Spin-3/2 Ising model on the stacked triangular lattice, with J₁, J₂, J₃ and D

The infinite stacked triangular lattice consists of the integer points (x, y, z), with metric R² = x² + xy + y² + 2z². Each site has a doubled spin S = ±1 or ±3, and H = Σ J SᵢSⱼ + Σ D Sᵢ², counting each pair once, with couplings labelled by symmetry class.

class | R² | example | pairs per site
1 | 1 | (0,0,0) to (1,0,0) | 3
2 | 2 | (0,0,0) to (0,0,1) | 1
3 | 3 | (0,0,0) to (1,0,1), Δz = ±1 | 6

Bound the ground-state energy per site, E₀, for (J₁, J₂, J₃, D) = (3, 2, −1, 3), (3, 2, 1, 8), (4, 2, 1, 1) and (4, −1, −1, 6).

With spatial averages Q = ⟨S²⟩ and C = ⟨SᵢSⱼ⟩, the energy per site is E = 3J₁C₁ + J₂C₂ + 6J₃C₃ + DQ. An inequality that holds in every state of a small cluster can be averaged over all the cluster's symmetry images. That makes it a linear constraint on these moments in any configuration, periodic or not. Below, a, b, c, … are the values on a cluster's sites, in order, and brackets give the classes of their pairs. Each step adds a constraint that the last optimum violates, and minimizes E again. The steps were picked from a wider search, with the final certificate known.

For (3, 2, −1, 3), E = 3Q + 9C₁ + 2C₂ − 6C₃. Term by term, E ≥ −150 at the moments (Q, C₁, C₂, C₃) = (1, −9, −9, 9).
On the pair a (0,0,0), b (1,0,0) [in class 1], ⟨(a+b)²⟩ = 2Q + 2C₁, so L₁ = Q + C₁ ≥ 0. It was −8 at the last optimum; now linear programming gives E ≥ −126 at (9, −9, −9, 9).
On the equilateral triangle a (0,0,0), b (1,0,0), c (0,1,0) [all pairs in class 1], ⟨(a+b+c)²⟩ = 3Q + 6C₁ ≥ 1, as the sum is odd, so L₂ = −1 + 3Q + 6C₁ ≥ 0. It was −28; now E ≥ −84 at (9, −13/3, −9, 9).
On (0,0,0), (0,1,0), (1,0,1) [ab in class 1; ac, bc in 3], (a+b−c)² ≥ 1 gives L₃ = −1 + 3Q + 2C₁ − 4C₃ ≥ 0. It was −56/3; now E ≥ −56 at (9, −13/3, −9, 13/3).
On the sites of L₃, ab − ac − bc ≥ −9 in all 4³ states, so L₄ = 9 + C₁ − 2C₃ ≥ 0. It was −4; now E ≥ −44 at (19/3, −3, −9, 3).
On (0,0,0), (0,0,1) [in class 2], ⟨(a+b)²⟩ = 2Q + 2C₂, so L₅ = Q + C₂ ≥ 0. It was −8/3, but (9, −13/3, −9, 7/3) still reaches −44.
On the sites of L₂, ab + ac + bc ≥ −9 in all 4³ states, so L₆ = 3 + C₁ ≥ 0. It was −4/3; now E ≥ −116/3 at (19/3, −3, −19/3, 3).
The certificate is E + 116/3 = (1/3)L₂ + 3L₄ + 2L₅ + 4L₆, in which no term is negative. From above, a search of periodic cells suggests S = −1 where 2x − 2y + 3z ≡ 0 mod 6; S = +1 for 3; S = −3 for 4, 5; otherwise S = +3 (6-site cell). Per cell SᵢSⱼ sums to −54 over 18, −38 over 6 and 108 over 36 pairs, which matches the optimum, so E₀ = −116/3.
Relative to the ordering energy (a uniformly random configuration’s energy minus this one’s), 15 + 116/3 = 161/3, the gap went 207%, 163%, 84%, 32%, 9.9%, 9.9%, 0, and dropping one constraint reopens it to 17% (L₄), 9.9% (L₅) or 9.9% (L₆). Dropping just L₂ costs nothing. The simpler choice of S = −3 where y + z ≡ 0 mod 2; otherwise S = +3 (2-site cell) has moments (9, −3, −9, 3), so the certificate's nonzero term is L₂ = 8, and it lies (1/3)·8 = 8/3 above the lower bound.

For (3, 2, 1, 8), E = 8Q + 9C₁ + 2C₂ + 6C₃. With L₁ to L₆, E ≥ −51 at (1, −1/3, −1, −9).
On the sites of L₃, (a+b+c)² ≥ 1 gives L₇ = −1 + 3Q + 2C₁ + 4C₃ ≥ 0. It was −104/3; now E ≥ −7 at (19/3, −3, −19/3, −3).
On (0,0,0), (1,0,0), (0,0,1) [ab in 1; ac in 2; bc in 3], (a+b+c)² ≥ 1 gives L₈ = −1 + 3Q + 2C₁ + 2C₂ + 2C₃ ≥ 0. It was −20/3; now E ≥ −1/3 at (19/3, −3, −3, −3).
On the rectangle a (0,0,0), b (1,0,0), c (0,0,1), d (1,0,1) [ab, cd in 1; ac, bd in 2; ad, bc in 3], ⟨(a+b+c+d)²⟩ = 4Q + 4C₁ + 4C₂ + 4C₃, so L₉ = Q + C₁ + C₂ + C₃ ≥ 0. It was −8/3; now E ≥ 7/3 at (1, −1/3, −1/3, −1/3).
On a (0,0,0), b (1,0,0), c (0,1,0), d (0,0,1), e (1,0,1) [ab, ac, bc, de in 1; ad, be in 2; ae, bd, cd, ce in 3], ⟨(a+b+c+d+e)²⟩ = 5Q + 8C₁ + 4C₂ + 8C₃ ≥ 1, so L₁₀ = −1 + 5Q + 8C₁ + 4C₂ + 8C₃ ≥ 0. It was −8/3; now E ≥ 11/3 at (1, −1/3, 1/3, −1/3).
The certificate is E − 11/3 = (2/3)L₂ + (1/2)L₇ + (1/2)L₁₀ + 2(−1 + Q). Take S = −1 where 2x − 2y + 3z ≡ 0, 1, 4 mod 6; otherwise S = +1 (6-site cell). Per cell SᵢSⱼ sums to −6 over 18, 2 over 6 and −12 over 36 pairs, which matches the optimum, so E₀ = 11/3.
Relative to the ordering energy, 40 − 11/3 = 109/3, the gap went 150%, 29%, 11%, 3.7%, 0, and dropping one constraint reopens it to 7.3% (L₂), 24% (L₇) or 3.7% (L₁₀). For general couplings the multipliers are (3J₁ − J₂ − 3J₃)/6 on L₂, (3J₃ − J₂)/2 on L₇, J₂/4 on L₁₀ and (3J₂ + 4D − 6J₁ − 12J₃)/4 on (−1 + Q). Varying J₂ alone, the proof holds for 0 ≤ J₂ ≤ 3. Above 3 the structure is beaten by S = −1 where y + z ≡ 0 mod 2; otherwise S = +1 (2-site cell), with moments (1, −1/3, −1, 1/3).

For (4, 2, 1, 1), E = Q + 12C₁ + 2C₂ + 6C₃. With L₁ to L₁₀, E ≥ −47 at (9, −3, 5, −5).
On the sites of L₃, ab + ac + bc ≥ −9 in all 4³ states, so L₁₁ = 9 + C₁ + 2C₃ ≥ 0. It was −4; now E ≥ −43 at (9, −3, 1, −3).
On a (0,0,0), b (1,0,0), c (0,1,0), d (0,0,1), e (1,0,1), f (0,1,1) [ab, ac, bc, de, df, ef in 1; ad, be, cf in 2; ae, af, bd, bf, cd, ce in 3], ⟨(a+b+c+d+e+f)²⟩ = 6Q + 12C₁ + 6C₂ + 12C₃, so L₁₂ = Q + 2C₁ + C₂ + 2C₃ ≥ 0. It was −2; now E ≥ −39 at (9, −3, 3, −3).
The certificate is E + 39 = 7L₆ + L₁₁ + 2L₁₂ + (9 − Q). Take S = −3 where 2x − 2y + 3z ≡ 0, 1, 4 mod 6; otherwise S = +3 (6-site cell). Per cell SᵢSⱼ sums to −54 over 18, 18 over 6 and −108 over 36 pairs, which matches the optimum, so E₀ = −39.
Relative to the ordering energy, 5 + 39 = 44, the gap went 18%, 9.1%, 0, and dropping one constraint reopens it to 21% (L₆), 9.1% (L₁₁) or 9.1% (L₁₂). For general couplings the multipliers are 3J₁ − J₂ − 3J₃ on L₆, 3J₃ − J₂ on L₁₁, J₂ on L₁₂ and J₂ − D on (9 − Q). Varying J₃ alone, the proof holds for 2/3 ≤ J₃ ≤ 10/3. Below 2/3 the structure is beaten by S = −3 where y + z ≡ 0 mod 2; otherwise S = +3 (2-site cell), with moments (9, −3, −9, 3). Above 10/3 it is beaten by S = −3 where z ≡ 0 mod 2; otherwise S = +3 (2-site cell), with moments (9, 9, −9, −9).

For (4, −1, −1, 6), E = 6Q + 12C₁ − C₂ − 6C₃. With L₁ to L₁₂, E ≥ −25 at (19/3, −3, 9, 3).
On the sites of L₅, ⟨(a−b)²⟩ = 2Q − 2C₂, so L₁₃ = Q − C₂ ≥ 0. It was −8/3; now E ≥ −67/3 at (19/3, −3, 19/3, 3).
On the sites of L₈, (a+b−c)² ≥ 1 gives L₁₄ = −1 + 3Q + 2C₁ − 2C₂ − 2C₃ ≥ 0. It was −20/3; now E ≥ −19 at (19/3, −3, 3, 3).
On the sites of L₁₂, ⟨(d+e+f−a−b−c)²⟩ = 6Q + 12C₁ − 6C₂ − 12C₃, so L₁₅ = Q + 2C₁ − C₂ − 2C₃ ≥ 0. It was −26/3; now E ≥ −31/3 at (19/3, −3, −17/3, 3).
The certificate is E + 31/3 = (4/3)L₂ + (1/3)L₃ + (4/3)L₄ + L₁₅. Take S = −3 where 2x − 2y + 3z ≡ 0, 1 mod 6; S = +3 for 3, 4; otherwise S = +1 (6-site cell). Per cell SᵢSⱼ sums to −54 over 18, −34 over 6 and 108 over 36 pairs, which matches the optimum, so E₀ = −31/3.
Relative to the ordering energy, 30 + 31/3 = 121/3, the gap went 36%, 30%, 21%, 0, and dropping one constraint reopens it to 1.7% (L₂), 1.1% (L₃) or 21% (L₁₅). Dropping just L₄ costs nothing. As C₁ = −3 + (1/6)L₂ − (1/6)L₃ + (1/3)L₄, any configuration within ε of E₀ has −3 − (1/2)ε ≤ C₁ ≤ −3 + (1/4)ε.

The searches whose results were kept took 0.3 s.